He₄⁷⁺ as a rhombus: a lower bound from the local energy of a combination of Slater functions

An electron moves around these fixed nuclei, with positions (x, y, z) in bohr:
  1: charge 2 at (1.39, 0, 0)
  2: charge 2 at (−1.39, 0, 0)
  3: charge 2 at (0, 0.8, 0)
  4: charge 2 at (0, −0.8, 0)
E is the ground-state energy. In atomic units, without the constant repulsion between the nuclei, H = −∇²/2 + V, where V is the sum over the nuclei of −(charge)/(distance from the nucleus). Write Δ for ∇².
A variational calculation with many Gaussians gives E ≈ −6.303 (computed). The task is to prove a lower bound without a basis set.

Terms that are alike share a coefficient, and are written as sums:
  Σ is over all the nuclei
  Σ_A is over nuclei 1 and 2
  Σ_B is over nuclei 3 and 4
  Σ_K is over the pairs (1, 3), (1, 4), (2, 3) and (2, 4), 1.6 apart
  Σ_L is over the pair (3, 4), 1.6 apart
  Σ_T is over the triples (1, 3, 4) and (2, 3, 4)
Inside a sum, a, b and d are the electron's distances from the first, second and third nucleus. So |∇a| = 1 and Δa = 2/a, and c = ∇a·∇b is the cosine of the angle between the directions to the two nuclei. Also r² = x² + y² + z².

For a positive function P, which may have cusps but no kink across a surface, the local energy of φ = P is
  W = Hφ/φ = V − ΔP/(2P).
For any state ψ, integration by parts gives ⟨ψ|H − W|ψ⟩ = ∫|∇ψ − ψ∇φ/φ|²/2 ≥ 0, so E ≥ inf W (Barta's inequality). If P is a linear combination of fixed functions, W ≥ a given bound is one linear constraint on the coefficients for each point, so the best bound comes from linear programs, and needs no integrals. Only a few constraints are active. Adding a multiple of f to P changes W at the rate ((V − W)f − Δf/2)/P. The sum of these rates, weighted by the active constraints' Lagrange multipliers, is the rate at which the best bound starts to change, so it gives the coefficient's sign. The exception is an f that outgrows P far away, as a negative coefficient would then make P negative. Limits are for ε → 0⁺. Where W diverges, the constraint is that its leading coefficient is not negative, and the rates are those of that coefficient. The rates use the printed coefficients. Multipliers and optimized values are only computed. The multipliers add up to 1, apart from those where W diverges, and negligible ones are left out. “Proved” means that P > 0 and W ≥ the bound were verified for all configurations by interval arithmetic on boxes, with 1/r as a coordinate far away, and with each pole bounded through its coefficient. Proved bounds are rounded down, and the gaps and their percentages come from the bounds and E as printed.

Far away, W tends to −k²/2 if P falls off as exp(−kr), so the bound can only approach E if k ≤ √(−2E) ≈ 3.55. Start with equal orbitals on all the nuclei, P = Σ(exp(−3.3a)). At a nucleus, W has a pole with coefficient 3.3/P minus the charge. For one nucleus of each kind:
  nucleus 1: P ≈ 1.010, coefficient 1.267
  nucleus 3: P ≈ 1.015, coefficient 1.251
No pole is negative, and E ≥ −9.5 is proved, which leaves a gap of 3.2 to the computed E. W is lowest at (0.4, 0, 0), 0.89 from nuclei 3 and 4, which is constraint (1).

Each new term comes from a scan of simple ones, with exponents and constants sized from the variational calculation. Every candidate in turn is added, with all the coefficients roughly optimized, and is set aside if that fails or makes them very large. One of the rest is picked by how close its bound comes to the computed E, with a penalty for a long formula. The other candidates shown are sampled afterwards, favouring those that gain, but leaving out any that beat it or nearly tie. Pairs of the candidates shown are tried too, though some may be skipped. A pair is kept only if it looks clearly better than those tried that include the term picked and have no tiny coefficient. The search also tries dropping a term that it added earlier. These tries are reported only when they are adopted.

Round 1. About 70 candidates are tried for a term βf, including these:
  f = Σ_T((a + b + d) exp(−1.1a − 1.1b − 1.1d)). It outgrows P far away, so β ≥ 0.
  f = Σ_L((a − b)² exp(−1.65a − 1.65b)), Δf = Σ_L((4(a − b)/a − 3.3(a − b)²/a − 4(a − b)/b − 3.3(a − b)²/b + 4(1 − c) + 5.445(1 + c)(a − b)²) exp(−1.65a − 1.65b)).
  f = Σ_K((a − b) exp(−3.3a)), Δf = Σ_K((2/a − 6.6(a − b)/a − 2/b + 6.6(c − 1) + 10.89(a − b)) exp(−3.3a)).
  f = Σ_B(exp(−3.3a)/(2 + a)), Δf = Σ_B((−6.6/(a(2 + a)) + 10.89/(2 + a) − 2/(a(2 + a)²) + 6.6/(2 + a)² + 2/(2 + a)³) exp(−3.3a)).
  f = Σ_B(a³ exp(−3.3a)), Δf = Σ_B((12a − 26.4a² + 10.89a³) exp(−3.3a)). It outgrows P far away, so β ≥ 0.
  f = Σ_K(exp(−0.66a − 2.64b)), Δf = Σ_K((−1.32/a − 5.28/b + 0.4356(17 + 8c)) exp(−0.66a − 2.64b)).
  f = Σ_A(a exp(−3.3a)), Δf = Σ_A((2/a − 13.2 + 10.89a) exp(−3.3a)). It outgrows P far away, so β ≥ 0.
With all the coefficients optimized again:
  f | rate at (1) | best β | bound
  Σ_T((a + b + d) exp(−1.1a − 1.1b − 1.1d)) | 5.3 | 2.5 | −6.9
  Σ_L((a − b)² exp(−1.65a − 1.65b)) | −1.2 | −1.6 | −8.7
  Σ_K((a − b) exp(−3.3a)) | 2.6 | 0.21 | −9.3
  Σ_B(exp(−3.3a)/(2 + a)) | −0.19 | −1.4 | −9.1
  Σ_B(a³ exp(−3.3a)) | 1.9 | 1.3 | −8.4
  Σ_K(exp(−0.66a − 2.64b)) | 2.0 | 9.5 | −7.9
  Σ_A(a exp(−3.3a)) | 0.54 | 1.3 | −9.4
Keep Σ_T((a + b + d) exp(−1.1a − 1.1b − 1.1d)), so that P = Σ(exp(−3.3a)) + β Σ_T((a + b + d) exp(−1.1a − 1.1b − 1.1d)).
With β = 2.5, E ≥ −6.86 is proved, which leaves a gap of 0.56.
At the optimum, the active constraint is:
  (1) (0, 0.44, 0), 0.36 from nucleus 3: multiplier 1

Round 2. About 70 candidates are tried for a term γf, including these:
  f = x² exp(−6√(0.5 + r²)), Δf = (2 + 36r²x²/(0.5 + r²) + 6r²x²/((0.5 + r²)√(0.5 + r²)) − 42x²/√(0.5 + r²)) exp(−6√(0.5 + r²)).
  f = Σ_A(a exp(−6a)), Δf = Σ_A((2/a − 24 + 36a) exp(−6a)).
  f = Σ_B(a exp(−3.3a)), Δf = Σ_B((2/a − 13.2 + 10.89a) exp(−3.3a)).
  f = Σ_L((a² − b²) exp(−10a) + (b² − a²) exp(−10b)), Δf = Σ_L((−60a + 20b²/a + 100a² − 100b² + 40bc) exp(−10a) + (20a²/b − 60b − 100a² + 40ac + 100b²) exp(−10b)).
  f = Σ_L((a² − b²) exp(−6a) + (b² − a²) exp(−6b)), Δf = Σ_L((−36a + 12b²/a + 36a² − 36b² + 24bc) exp(−6a) + (12a²/b − 36b − 36a² + 24ac + 36b²) exp(−6b)).
  f = y² exp(−6√(0.5 + r²)), Δf = (2 + 36r²y²/(0.5 + r²) + 6r²y²/((0.5 + r²)√(0.5 + r²)) − 42y²/√(0.5 + r²)) exp(−6√(0.5 + r²)).
With all the coefficients optimized again:
  f | rate at (1) | best γ | bound
  x² exp(−6√(0.5 + r²)) | −0.0078 | −15 | −6.82
  Σ_A(a exp(−6a)) | −0.0071 | −0.92 | −6.85
  Σ_B(a exp(−3.3a)) | 0.18 | 0.44 | −6.79
  Σ_L((a² − b²) exp(−10a) + (b² − a²) exp(−10b)) | 2.1 | 0.033 | −6.79
  Σ_L((a² − b²) exp(−6a) + (b² − a²) exp(−6b)) | 3.4 | 0.060 | −6.67
  y² exp(−6√(0.5 + r²)) | 0.017 | 16 | −6.71
Keep Σ_L((a² − b²) exp(−6a) + (b² − a²) exp(−6b)), so that P = Σ(exp(−3.3a)) + β Σ_T((a + b + d) exp(−1.1a − 1.1b − 1.1d)) + γ Σ_L((a² − b²) exp(−6a) + (b² − a²) exp(−6b)).
With γ = 0.06 and β = 2.8, E ≥ −6.68 is proved, which leaves a gap of 0.38.

Round 3. About 70 candidates are tried for a term δf, including these:
  f = Σ_K(exp(−1.65a − 3.3b)), Δf = Σ_K((−3.3/a − 6.6/b + 2.7225(5 + 4c)) exp(−1.65a − 3.3b)).
  f = Σ_B(exp(−3.3a)), Δf = Σ_B((10.89 − 6.6/a) exp(−3.3a)).
  f = Σ_K(b exp(−3.3a)), Δf = Σ_K((2/b − 6.6b/a + 10.89b − 6.6c) exp(−3.3a)).
  f = z² exp(−3.3√(2 + r²))/(2 + r²), Δf = (2/(2 + r²) − 23.1z²/((2 + r²)√(2 + r²)) − 14z²/(2 + r²)² + 10.89r²z²/(2 + r²)² + 16.5r²z²/((2 + r²)²√(2 + r²)) + 8r²z²/(2 + r²)³) exp(−3.3√(2 + r²)).
  f = Σ_K(exp(−1.65a − 1.65b)), Δf = Σ_K((−3.3/a − 3.3/b + 5.445(1 + c)) exp(−1.65a − 1.65b)).
With all the coefficients optimized again:
  f | best δ | bound
  Σ_K(exp(−1.65a − 3.3b)) | 0.53 | −6.64
  Σ_B(exp(−3.3a)) | 0.11 | −6.67
  Σ_K(b exp(−3.3a)) | −0.086 | −6.62
  z² exp(−3.3√(2 + r²))/(2 + r²) | −34 | −6.60
  Σ_K(exp(−1.65a − 1.65b)) | 0.12 | −6.65
Keep z² exp(−3.3√(2 + r²))/(2 + r²), so that P = Σ(exp(−3.3a)) + β Σ_T((a + b + d) exp(−1.1a − 1.1b − 1.1d)) + γ Σ_L((a² − b²) exp(−6a) + (b² − a²) exp(−6b)) + δz² exp(−3.3√(2 + r²))/(2 + r²).
With δ = −34, γ = 0.055 and β = 3, E ≥ −6.6 is proved, which leaves a gap of 0.30.
At the optimum, the active constraints are:
  (1) (0.95, 0, 0), 0.44 from nucleus 1: multiplier 0.62
  (2) (0.3, 0.64, 0), 0.34 from nucleus 3: multiplier 0.29
  (3) (0, 0, 1.1), 1.4 from nuclei 3 and 4: multiplier 0.07
  (4) (0, 0.93, 0), 0.13 from nucleus 3: multiplier 0.02

Round 4. So far k = 3.3. Try other values in P = Σ(exp(−ka)) + β Σ_T((a + b + d) exp(−ka/3 − kb/3 − kd/3)) + γ Σ_L((a² − b²) exp(−6a) + (b² − a²) exp(−6b)) + δz² exp(−k√(2 + r²))/(2 + r²), with k/3 rounded up to two digits, optimizing the coefficients for each:
  k = 2.5: −7.256
  k = 2.8: −7.043
  k = 3: −6.761
  k = 3.3: −6.595
  k = 3.5: −6.899
So k stays at 3.3.

Round 5. About 70 candidates are tried for a term ηf, including these:
  f = Σ_L((a + b) exp(−1.65a − 1.65b)), Δf = Σ_L((2/a − 3.3(a + b)/a + 2/b − 3.3(a + b)/b − 6.6(1 + c) + 5.445(1 + c)(a + b)) exp(−1.65a − 1.65b)).
  f = Σ_B(a³ exp(−3.3a)). It outgrows P far away, so η ≥ 0.
  f = Σ_K(b exp(−3.3a)).
  f = Σ_K(ab exp(−3a − 3b)), Δf = Σ_K((2a/b + 2b/a − 6a(2 + c) − 6b(2 + c) + 2c + 18ab(1 + c)) exp(−3a − 3b)).
  f = Σ_K(exp(−1.65a − 1.65b)/(a + b)), Δf = Σ_K((−3.3/(a(a + b)) − 3.3/(b(a + b)) + 5.445(1 + c)/(a + b) − 2/(a(a + b)²) − 2/(b(a + b)²) + 6.6(1 + c)/(a + b)² + 4(1 + c)/(a + b)³) exp(−1.65a − 1.65b)).
  f = Σ_B(exp(−3.3a)).
With all the coefficients optimized again:
  f | rates at (1), (2), (3), (4) | weighted sum | best η | bound
  Σ_L((a + b) exp(−1.65a − 1.65b)) | −0.098, −0.00056, 0.21, −0.43 | −0.055 | −0.34 | −6.583
  Σ_B(a³ exp(−3.3a)) | −0.067, −0.40, 0.73, −0.58 | −0.12 | no gain (meaning under about 1% of what is left to gain)
  Σ_K(b exp(−3.3a)) | −2.2, −0.35, −0.13, −0.27 | −1.5 | −0.074 | −6.531
  Σ_K(ab exp(−3a − 3b)) | 0.027, −0.0019, −0.015, −0.051 | 0.014 | 2.9 | −6.566
  Σ_K(exp(−1.65a − 1.65b)/(a + b)) | 0.37, 0.17, −0.079, −0.15 | 0.27 | 0.27 | −6.546
  Σ_B(exp(−3.3a)) | −0.23, 0.29, −0.20, 4.8 | 0.024 | no gain
Keep Σ_K(b exp(−3.3a)), so that P = Σ(exp(−3.3a)) + β Σ_T((a + b + d) exp(−1.1a − 1.1b − 1.1d)) + γ Σ_L((a² − b²) exp(−6a) + (b² − a²) exp(−6b)) + δz² exp(−3.3√(2 + r²))/(2 + r²) + η Σ_K(b exp(−3.3a)).
With η = −0.07, δ = −26, γ = 0.067 and β = 2.53, E ≥ −6.54 is proved, which leaves a gap of 0.24.
At the optimum, the active constraints are:
  (1) (0.36, 0.55, 0), 0.44 from nucleus 3: multiplier 0.84
  (2) (0, 0, 1.1), 1.4 from nuclei 3 and 4: multiplier 0.09
  (3) (2.2, 0, 0), 0.81 from nucleus 1: multiplier 0.07
  (4) (ε, 0.8, 0), on nucleus 3: the coefficient of 1/ε in W, multiplier 0.26

Round 6. About 70 candidates are tried for a term ζf, including these:
  f = Σ_L(exp(−3.3a − 1.65b) + exp(−1.65a − 3.3b)), Δf = Σ_L((−6.6/a − 3.3/b + 2.7225(5 + 4c)) exp(−3.3a − 1.65b) + (−3.3/a − 6.6/b + 2.7225(5 + 4c)) exp(−1.65a − 3.3b)).
  f = exp(−6√(0.5 + r²)), Δf = (36r²/(0.5 + r²) + 6r²/((0.5 + r²)√(0.5 + r²)) − 18/√(0.5 + r²)) exp(−6√(0.5 + r²)).
  f = Σ_K(exp(−0.66a − 2.64b)).
  f = Σ_K(b² exp(−3.3a)), Δf = Σ_K((6 − 6.6b²/a + 10.89b² − 13.2bc) exp(−3.3a)). It outgrows P far away, so ζ ≥ 0.
With all the coefficients optimized again:
  f | rates at (1), (2), (3), (4) | weighted sum | best ζ | bound
  Σ_L(exp(−3.3a − 1.65b) + exp(−1.65a − 3.3b)) | 0.042, −0.051, −0.0016, 0.069 | 0.049 | 0.17 | −6.527
  exp(−6√(0.5 + r²)) | −0.012, −0.015, −0.00014, −0.0025 | −0.012 | −0.56 | −6.525
  Σ_K(exp(−0.66a − 2.64b)) | 0.29, −0.19, −0.058, 0.32 | 0.31 | 0.18 | −6.491
  Σ_K(b² exp(−3.3a)) | −0.56, −0.19, 23, −0.039 | 1.1 | 0.067 | −6.484
Keep Σ_K(b² exp(−3.3a)), so that P = Σ(exp(−3.3a)) + β Σ_T((a + b + d) exp(−1.1a − 1.1b − 1.1d)) + γ Σ_L((a² − b²) exp(−6a) + (b² − a²) exp(−6b)) + δz² exp(−3.3√(2 + r²))/(2 + r²) + η Σ_K(b exp(−3.3a)) + ζ Σ_K(b² exp(−3.3a)).
With ζ = 0.07, η = −0.264, δ = −23, γ = 0.07 and β = 2.4, E ≥ −6.488 is proved, which leaves a gap of 0.19.

So far, P = Σ(exp(−3.3a)) + 2.4 Σ_T((a + b + d) exp(−1.1a − 1.1b − 1.1d)) + 0.07 Σ_L((a² − b²) exp(−6a) + (b² − a²) exp(−6b)) − 23z² exp(−3.3√(2 + r²))/(2 + r²) − 0.264 Σ_K(b exp(−3.3a)) + 0.07 Σ_K(b² exp(−3.3a))
gives E ≥ −6.488. The gap is 2.9% of the binding energy, −E.

The search went further. Those steps are left out, as each gained little or was not proved, but they did lead to a better bound. The best one proved is E ≥ −6.465, which leaves a gap of 0.16, and comes from
  P = Σ(exp(−3.3a)) + 2.39 Σ_T((a + b + d) exp(−1.1a − 1.1b − 1.1d)) + 0.07 Σ_L((a² − b²) exp(−6a) + (b² − a²) exp(−6b)) − 20z² exp(−3.3√(2 + r²))/(2 + r²) − 0.244 Σ_K(b exp(−3.3a)) + 0.06 Σ_K(b² exp(−3.3a)) + 6y² exp(−6√(0.5 + r²)).